Building the Kantorovich potential of five atoms on 10 sites of a Lieb lattice

A finite lattice model has five atoms, at most one per site. The sites are A (1,0), B (3,0), C (0,1), D (2,1), E (3,1), F (4,1), G (1,2), H (3,2), J (3,3), K (4,3):

    A   B
  C   D E F
    G   H
        J K

The soft-core pair energy 100/(1 + r⁶/64) is rounded to w = 98, 89, 50, 34, 11, 8, 6, 3, 2, 1, 1 at squared distances r² = 1, 2, 4, 5, 8, 9, 10, 13, 16, 18, 20. The mean occupations are ρ = A 0.6, B 0.25, C 0.65, D 0.55, E 0.6, F 0.35, G 0.3, H 0.85, J 0.5, K 0.35. A plan is a mixture of configurations (lists of occupied sites) with these means, and V is the least mean repulsion of any plan. No quantum state with these occupations has less.

The pair energies are
   B  C  D  E  F  G  H  J  K
A 50 89 89 34  6 50 11  3  1
B     6 89 98 89 11 50  8  6
C       50  8  2 89  6  3  1
D          98 50 89 89 34 11
E             98 34 98 50 34
F                 6 89 34 50
G                   50 34  6
H                      98 89
J                         98

Given any potential u on the sites, call a configuration's repulsion minus its sum of u its net energy. If c is the lowest of the 252 net energies, averaging gives V ≥ c + Σ u_i ρ_i. Start from u = 0. The lowest configuration is BCGJK, so V ≥ c = 6 + 11 + 8 + 6 + 89 + 3 + 1 + 34 + 6 + 98 = 262.

If every lowest configuration has at most k atoms in a set S, but ρ(S) > k, raising u on S by δ gains δ(ρ(S) − k), until a fuller configuration ties. Each step scans many sets for an S with a large gain. It lists the configurations that are lowest, then one that ties with them soonest and its present net energy.
1. S = DEHJ has ρ = 2.5 but gets 1 from BCGJK. BCDJK has 2 there, at 306, so δ = 44. Now u = (0, 0, 0, 44, 44, 0, 0, 44, 44, 0), c = 218, V ≥ 328.
2. S = DEGH has ρ = 2.3 but gets 1 from BCDJK, BCGJK. BCEGK has 2 there, at 293 − 44 = 249, so δ = 31. Now u = (0, 0, 0, 75, 75, 0, 31, 75, 44, 0), c = 187, V ≥ 368.3.
3. S = BDEFH has ρ = 2.6 but gets at most 2 from BCDJK, BCEGK, BCGJK. BCEHJ has 3 there, at 425 − 75 − 75 − 44 = 231, so δ = 44. Now u = (0, 44, 0, 119, 119, 44, 31, 119, 44, 0), c = 99, V ≥ 394.7.
4. S = AFHK has ρ = 2.15 but gets 1 from BCDJK, BCEGK, BCEHJ. AEFGJ has 2 there, at 349 − 119 − 44 − 31 − 44 = 111, so δ = 12. Now u = (12, 44, 0, 119, 119, 56, 31, 131, 44, 12), c = 87, V ≥ 408.5.
5. S = ABDEFH has ρ = 3.2 but gets at most 3 from AEFGJ, BCDJK, BCEGK, BCEHJ. ACEFH has 4 there, at 441 − 12 − 119 − 56 − 131 = 123, so δ = 36. Now u = (48, 80, 0, 155, 155, 92, 31, 167, 44, 12), c = −21, V ≥ 415.7.
6. S = ACDG has ρ = 2.1 but gets at most 2 from ACEFH, AEFGJ, BCEHJ. ACDFH has 3 there, at 481 − 48 − 155 − 92 − 167 = 19, so δ = 40. Now u = (88, 80, 40, 195, 155, 92, 71, 167, 44, 12), c = −101, V ≥ 419.7.
7. S = ADEHJK has ρ = 3.45 but gets 3 from ACDFH, ACEFH, AEFGJ. ACEHJ has 4 there, at 400 − 88 − 40 − 155 − 167 − 44 = −94, so δ = 7. Now u = (95, 80, 40, 202, 162, 92, 71, 174, 51, 19), c = −122, V ≥ 422.85.
8. S = BDEGH has ρ = 2.55 but gets 2 from ACDFH, ACEFH, ACEHJ, AEFGJ. AEFGH has 3 there, at 476 − 95 − 162 − 92 − 71 − 174 = −118, so δ = 4. Now u = (95, 84, 40, 206, 166, 92, 75, 178, 51, 19), c = −130, V ≥ 425.05.
9. S = DGHJ has ρ = 2.2 but gets at most 2 from ACDFH, ACEFH, ACEHJ, AEFGH, AEFGJ, BCDHK. BCDHJ has 3 there, at 433 − 84 − 40 − 206 − 178 − 51 = −126, so δ = 4. Now u = (95, 84, 40, 210, 166, 92, 79, 182, 55, 19), c = −138, V ≥ 425.85.
10. S = DEGHJK has ρ = 3.15 but gets at most 3 from ACDFH, ACEHJ, AEFGH, AEFGJ, BCDHJ, BCDHK. AEGHK has 4 there, at 407 − 95 − 166 − 79 − 182 − 19 = −134, so δ = 4. Now u = (95, 84, 40, 214, 170, 92, 83, 186, 59, 23), c = −150, V ≥ 426.45.
11. S = FHJK has ρ = 2.05 but gets 2 from ACEHJ, AEFGH, AEFGJ, AEGHK, BCDHJ, BCDHK. ADFHJ has 3 there, at 503 − 95 − 214 − 92 − 186 − 59 = −143, so δ = 7. Now u = (95, 84, 40, 214, 170, 99, 83, 193, 66, 30), c = −164, V ≥ 426.8.
12. S = DE has ρ = 1.15 but gets 1 from ACEHJ, ADFHJ, AEFGH, AEFGJ, AEGHK, BCDHJ, BCDHK. CDEHK has 2 there, at 484 − 40 − 214 − 170 − 193 − 30 = −163, so δ = 1. Now u = (95, 84, 40, 215, 171, 99, 83, 193, 66, 30), c = −165, V ≥ 426.95.
13. S = ACDG has ρ = 2.1 but gets 2 from ACEHJ, ADFHJ, AEFGH, AEFGJ, AEGHK, BCDHJ, BCDHK, CDEHK. ADFGK has 3 there, at 358 − 95 − 215 − 99 − 83 − 30 = −164, so δ = 1. Now u = (96, 84, 41, 216, 171, 99, 84, 193, 66, 30), c = −167, V ≥ 427.05.

The lowest configurations can now be mixed into ρ, and such a plan attains the bound:
probability | configuration | repulsion | sum of u
0.25 | ACEHJ | 89 + 34 + 11 + 3 + 8 + 6 + 3 + 98 + 50 + 98 = 400 | 567
0.15 | AEFGH | 34 + 6 + 50 + 11 + 98 + 34 + 98 + 6 + 89 + 50 = 476 | 643
0.15 | BCDHJ | 6 + 89 + 50 + 8 + 50 + 6 + 3 + 89 + 34 + 98 = 433 | 600
0.15 | CDEHK | 50 + 8 + 6 + 1 + 98 + 89 + 11 + 98 + 34 + 89 = 484 | 651
0.1 | ADFGK | 89 + 6 + 50 + 1 + 50 + 89 + 11 + 6 + 50 + 6 = 358 | 525
0.1 | BCDHK | 6 + 89 + 50 + 6 + 50 + 6 + 1 + 89 + 11 + 89 = 397 | 564
0.05 | ADFHJ | 89 + 6 + 11 + 3 + 50 + 89 + 34 + 89 + 34 + 98 = 503 | 670
0.05 | AEFGJ | 34 + 6 + 50 + 3 + 98 + 34 + 50 + 6 + 34 + 34 = 349 | 516
Hence V = 0.25·400 + 0.15·476 + 0.15·433 + 0.15·484 + 0.1·358 + 0.1·397 + 0.05·503 + 0.05·349 = 427.05, which is 117.23 below the mean field, Σ_{i<j} w_ij ρ_i ρ_j ≈ 544.28. Relative to that 117.23, the gap was 141% initially, 28% after step 3, 3.6% after step 7, 0.51% after step 10 and 0.085% after step 12.

Since c doesn't depend on ρ, the same u is a tangent bound for every other density:
charge moved | tangent bound | exact | an optimal plan
0.1 from G to F | 427.05 + 0.1·15 = 428.55 | 428.95 | 0.25 ACEHJ + 0.25 BCDHK + 0.15 ADFHJ + 0.15 AEFGH + 0.1 CDEFJ + 0.05 AEFGK + 0.05 CDEHK
0.2 from H to E | 427.05 − 0.2·22 = 422.65 | 426.4 | 0.25 ACEHJ + 0.2 BCDHK + 0.15 CDEFJ + 0.1 ADEGK + 0.1 AEFGH + 0.05 ABEGH + 0.05 ADEFJ + 0.05 AEFGJ + 0.05 CDEHK
0.25 from J to C | 427.05 − 0.25·25 = 420.8 | 430.65 | 0.25 ACEHJ + 0.2 ACDFH + 0.15 BCEGH + 0.1 ADFGK + 0.1 BCDHK + 0.1 CDEHK + 0.05 ACEFH + 0.05 CDEGK
0.35 from K to J | 427.05 + 0.35·36 = 439.65 | 441.85 | 0.25 ACEHJ + 0.25 BCDHJ + 0.15 AEFGH + 0.15 CDEHJ + 0.1 ADFGJ + 0.05 ADFHJ + 0.05 AEFGJ